He⁺ in a harmonic wire: a two-sided bound from Temple's inequality, and the terms that raise the lower bound

An electron moves at distance r from a charge 2 fixed at the origin, and at distance ρ from the z axis. A harmonic trap centred on the origin has frequency 0 along z and 3 across. E is the ground-state energy. In atomic units
  H = −∇²/2 + V, with V = 9ρ²/2 − 2/r.
The task is to bound E from both sides, without a basis set. Proved bounds are rounded outwards at each step, starting from unrounded values. The window and the final percentages come from the printed energies, and a number after “at most” is rounded up.

The configurations are 0 ≤ ρ ≤ r. The lowest state is unique and has no nodes, so it is a function of r and ρ. With Δ = ∇²,
  |∇r|² = 1, |∇ρ|² = 1, ∇r·∇ρ = ρ/r, Δr = 2/r, Δρ = 1/ρ.

Let E₁ be the next level among states of this form, or the start of their continuum if there is none. On these states (H − E)(H − E₁) ≥ 0, as no level lies between. For a trial state with mean ⟨H⟩ < E₁ and variance σ² = ⟨H²⟩ − ⟨H⟩², that gives
  ⟨H⟩ − σ²/(E₁ − ⟨H⟩) ≤ E ≤ ⟨H⟩ (Temple's inequality).
E₁ may be replaced by a proved lower bound that is still above ⟨H⟩, but not by a variational estimate, which is too high. So first bound E₁ from below.

Share the kinetic energy between K = −κ∇²/2 − 2/r and L = −η²∇²/2 + 9ρ²/2, with κ + η² = 1.
Take K first. This is hydrogen-like, with levels −2/(κn²), and among all states with this symmetry there is one with n = 1 below those with n = 2. So its two lowest levels are at least K₀ = −2/κ and K₁ = −1/(2κ).
Now take L. This is an oscillator with frequencies 3η across the axis and 0 along it. Motion along the axis is free, so the spectrum is continuous from its lowest point. So its two lowest levels are at least L₀ = 3η and L₁ = 3η.
By Weyl's inequality, E₁ is at least K₁ + L₀ and at least K₀ + L₁. Scan η from 0 to 0.95 in steps of 0.05. Some of the results, including the best, are:
  η | K₁ + L₀ | K₀ + L₁
  0 | −0.50 | −2.00
  0.3 | 0.35 | −1.30
  0.6 | 1.01 | −1.33
  0.9 | 0.06 | −7.83
  0.7 | 1.11 | −1.83
The best is η = 0.7, which proves E₁ ≥ 1.11.

So use E₁ ≥ 1.11. Now take ψ = P exp(−S). For any function g,
  H(g exp(−S)) = (Wg + ∇S·∇g − Δg/2) exp(−S), with W = V + ΔS/2 − |∇S|²/2.
The variance is the mean square of Hψ/ψ − ⟨H⟩, the deviation of the local energy. Each round shows how much of it lies in a few regions, but chooses its term by scanning a fixed list of 18 terms for P and 3 for S, with S limited to three terms in all. A constant in a denominator is tried at two values, and the better is used. Terms are ranked by the lower bound that they give. The best term, one of the next four, the one with the lowest ⟨H⟩ and a few drawn at random are shortlisted and optimized more thoroughly, and the best of them is kept. A large variational calculation, which is no part of the proof, is done first to set the regions and the constants, to measure gains and to judge when to stop.
The tables below are only computed. Those of the shortlists use unrounded values, and leave out near-ties with the best. For each state that is kept, P is optimized again after S is rounded, and ⟨H⟩ and σ² are enclosed by quadrature with rigorous error bounds.

Start with S = 2.6r and P = 1. The local energy is
  W = 0.6/r − 3.38 + 4.5ρ²,
so its mean and variance follow from those of its terms, which are shown rounded:
  term | mean | covariances with the terms so far
  1/r | 2.6000 | 6.760
  ρ² | 0.29586 | −0.385, 0.1751
Then ⟨H⟩ ≈ −0.489 and σ² ≤ 3.91. Temple's correction is at most 3.91/1.59 ≤ 2.46, which proves −2.95 ≤ E ≤ −0.48.

Round 1. Of four regions, which may overlap, those with the most variance are:
  region | probability | share of σ² | mean deviation there
  r > 1 | 11% | 48% | 2.6
  ρ < 0.12 | 8% | 36% | 1.4
  ρ > 0.8 | 12% | 49% | 2.9
With S = αr, some shortlisted terms for P have these values of ∇S·∇g − Δg/2:
  g = 1/(1 + r²): 3/(1 + r²)² − 2αr/(1 + r²)² − 4r²/(1 + r²)³
  g = ρ²/(1 + r²): −2/(1 + r²) + 2αρ²/(r(1 + r²)) + 7ρ²/(1 + r²)² − 2αrρ²/(1 + r²)² − 4r²ρ²/(1 + r²)³
  g = r: α − 1/r
  g = ρ²/r: −2/r + 2ρ²/r³ + αρ²/r²
  g = ρ⁴/(0.3 + r)²: −8ρ²/(0.3 + r)² + 4αρ⁴/(r(0.3 + r)²) + 10ρ⁴/(r(0.3 + r)³) − 2αρ⁴/(0.3 + r)³ − 3ρ⁴/(0.3 + r)⁴
With all the parameters optimized again for each shortlisted term:
  term | its coefficient | ⟨H⟩ | σ² | lower bound
  1/(1 + r²) in P | −6.4 | −0.6501 | 0.744 | −1.073
  ρ²/(1 + r²) in P | −1.2 | −0.6399 | 1.03 | −1.226
  r in P | 2.0 | −0.6390 | 0.948 | −1.181
  ρ²/r in P | −0.41 | −0.5628 | 2.67 | −2.16
  ρ⁴/(0.3 + r)² in P | −0.30 | −0.6044 | 1.91 | −1.720
  ρ² in S | 0.85 | −0.7231 | 0.119 | −0.788
Keep ρ² in S. Rounded, S = 1.98r + 0.86ρ² and P = 1.
Then ⟨H⟩ ≈ −0.72285 and σ² ≤ 0.120. Temple's correction is at most 0.120/1.83 ≤ 0.0656, which proves −0.7885 ≤ E ≤ −0.7228.

Round 2. Of four regions, which may overlap, those with the most variance are:
  region | probability | share of σ² | mean deviation there
  r > 1 | 9% | 42% | 0.61
  ρ < 0.12 | 9% | 7% | 0.25
  ρ > 0.8 | 6% | 29% | 0.40
With S = αr + βρ², some shortlisted terms for P have these values of ∇S·∇g − Δg/2:
  g = ρ²/(1 + r²): −2/(1 + r²) + 2αρ²/(r(1 + r²)) + 4βρ²/(1 + r²) + 7ρ²/(1 + r²)² − 2αrρ²/(1 + r²)² − 4βρ⁴/(1 + r²)² − 4r²ρ²/(1 + r²)³
  g = r² − ρ²: −1 + 2αr − 2αρ²/r
  g = ρ⁴/r²: −8ρ²/r² + 7ρ⁴/r⁴ + 2αρ⁴/r³ + 8βρ⁴/r² − 4βρ⁶/r⁴
With all the parameters optimized again for each shortlisted term:
  term | its coefficient | ⟨H⟩ | σ² | lower bound
  ρ²/(1 + r²) in P | 0.54 | −0.73527 | 0.0288 | −0.7509
  r² − ρ² in P | −0.21 | −0.73617 | 0.0550 | −0.7660
  ρ⁴/r² in P | 0.13 | −0.72630 | 0.107 | −0.7847
  r² − ρ² in S | 0.27 | −0.73801 | 0.0447 | −0.7622
Keep ρ²/(1 + r²) in P, although r² − ρ² in S gives a lower ⟨H⟩. Rounded, S = 2.03r + 1.06ρ² and P = 1 + 0.53ρ²/(1 + r²).
Then ⟨H⟩ ≈ −0.73490 and σ² ≤ 0.0296. Temple's correction is at most 0.0296/1.84 ≤ 0.0161, which proves −0.7511 ≤ E ≤ −0.7349.

Round 3. Of four regions, which may overlap, those with the most variance are:
  region | probability | share of σ² | mean deviation there
  r < 0.2 | 8% | 10% | −0.09
  r > 1 | 8% | 48% | 0.32
  ρ > 0.8 | 6% | 17% | 0.02
With S = αr + βρ², some shortlisted terms for P have these values of ∇S·∇g − Δg/2:
  g = r³: −6r + 3αr² + 6βrρ²
  g = ρ²/(0.3 + r): −2/(0.3 + r) + 2αρ²/(r(0.3 + r)) + 4βρ²/(0.3 + r) + 3ρ²/(r(0.3 + r)²) − αρ²/(0.3 + r)² − 2βρ⁴/(r(0.3 + r)²) − ρ²/(0.3 + r)³
With all the parameters optimized again for each shortlisted term:
  term | its coefficient | ⟨H⟩ | σ² | lower bound
  r³ in P | −0.055 | −0.739413 | 0.0150 | −0.74754
  ρ²/(0.3 + r) in P | 0.13 | −0.735694 | 0.0260 | −0.74977
  r² − ρ² in P | −0.14 | −0.740766 | 0.00548 | −0.74373
  r² in S | 0.17 | −0.741219 | 0.00214 | −0.74238
Keep r² in S. Rounded, S = 2r + 0.89ρ² + 0.17r² and P = 1 + 0.44ρ²/(1 + r²).
Then ⟨H⟩ ≈ −0.741195 and σ² ≤ 0.00222. Temple's correction is at most 0.00222/1.85 ≤ 0.00120, which proves −0.74240 ≤ E ≤ −0.74119.

Round 4. Of four regions, which may overlap, those with the most variance are:
  region | probability | share of σ² | mean deviation there
  r > 1 | 7% | 55% | −0.04
  ρ < 0.12 | 9% | 9% | 0.009
  ρ > 0.8 | 6% | 29% | −0.03
With S = αr + βρ² + γr², some shortlisted terms for P have these values of ∇S·∇g − Δg/2:
  g = r²ρ²: −2r² − 7ρ² + 4αrρ² + 4βr²ρ² + 4βρ⁴ + 8γr²ρ²
  g = ρ²: −2 + 2αρ²/r + 4βρ² + 4γρ²
  g = rρ²: −2r − 3ρ²/r + 3αρ² + 4βrρ² + 2βρ⁴/r + 6γrρ²
With all the parameters optimized again for each shortlisted term:
  term | its coefficient | ⟨H⟩ | σ² | lower bound
  r²ρ² in P | −0.023 | −0.741249 | 0.00152 | −0.74207
  ρ² in P | −0.21 | −0.741291 | 0.00129 | −0.74199
  ρ⁴/(1 + r)² in P | 0.24 | −0.741279 | 0.00172 | −0.74221
  rρ² in P | −0.073 | −0.741281 | 0.00118 | −0.74192
Keep rρ² in P, although ρ² in P gives a lower ⟨H⟩. Rounded, S = 2r + 0.78ρ² + 0.16r² and P = 1 + 0.325ρ²/(1 + r²) − 0.075rρ².
Then ⟨H⟩ ≈ −0.7413072 and σ² ≤ 0.00114. Temple's correction is at most 0.00114/1.85 ≤ 6.17×10⁻⁴, which proves −0.741925 ≤ E ≤ −0.741307.

Round 5. Of four regions, which may overlap, those with the most variance are:
  region | probability | share of σ² | mean deviation there
  r < 0.2 | 8% | 12% | within ±0.0005
  r > 1 | 7% | 40% | −0.033
  ρ < 0.12 | 9% | 13% | 0.020
With S = αr + βρ² + γr², some shortlisted terms for P have these values of ∇S·∇g − Δg/2:
  g = r: −1/r + α + 2βρ²/r + 2γr
  g = r³: −6r + 3αr² + 6βrρ² + 6γr³
  g = r²: −3 + 2αr + 4βρ² + 4γr²
  g = ρ²/r: −2/r + 2ρ²/r³ + αρ²/r² + 4βρ²/r − 2βρ⁴/r³ + 2γρ²/r
  g = 1/(1 + r²): 3/(1 + r²)² − 2αr/(1 + r²)² − 4βρ²/(1 + r²)² − 4γr²/(1 + r²)² − 4r²/(1 + r²)³
  g = r² − ρ²: −1 + 2αr − 2αρ²/r + 4γr² − 4γρ²
With all the parameters optimized again for each shortlisted term:
  term | its coefficient | ⟨H⟩ | σ² | lower bound
  r in P | 0.32 | −0.7413586 | 6.69×10⁻⁴ | −0.741720
  r³ in P | 0.028 | −0.7413881 | 6.79×10⁻⁴ | −0.741755
  r² in P | 0.034 | −0.7412793 | 0.00115 | −0.741903
  ρ²/r in P | 0.0081 | −0.7413197 | 8.44×10⁻⁴ | −0.741775
  1/(1 + r²) in P | 0.058 | −0.7413806 | 7.11×10⁻⁴ | −0.741765
  ρ²/(0.3 + r) in P | 0.065 | −0.7413345 | 6.34×10⁻⁴ | −0.741677
  r² − ρ² in P | 0.024 | −0.7412835 | 0.00115 | −0.741907
Keep ρ²/(0.3 + r) in P, although r³ in P gives a lower ⟨H⟩. Rounded, S = 2.004r + 0.77ρ² + 0.156r² and P = 1 + 0.22ρ²/(1 + r²) − 0.084rρ² + 0.064ρ²/(0.3 + r).
Then ⟨H⟩ ≈ −0.7413319 and σ² ≤ 6.39×10⁻⁴. Temple's correction is at most 6.39×10⁻⁴/1.85 ≤ 3.46×10⁻⁴, which proves −0.741678 ≤ E ≤ −0.741331.
Only five rounds were planned, so stop here.

The window is 3.5×10⁻⁴ wide, at most 9.3×10⁻⁵ of the binding energy below the continuum at 3. The large variational calculation gives E ≈ −0.741429 and E₁ ≤ 2.36 (computed). So 72% of the window lies below E, and a better bound on E₁ could cut Temple's correction by at most 41%.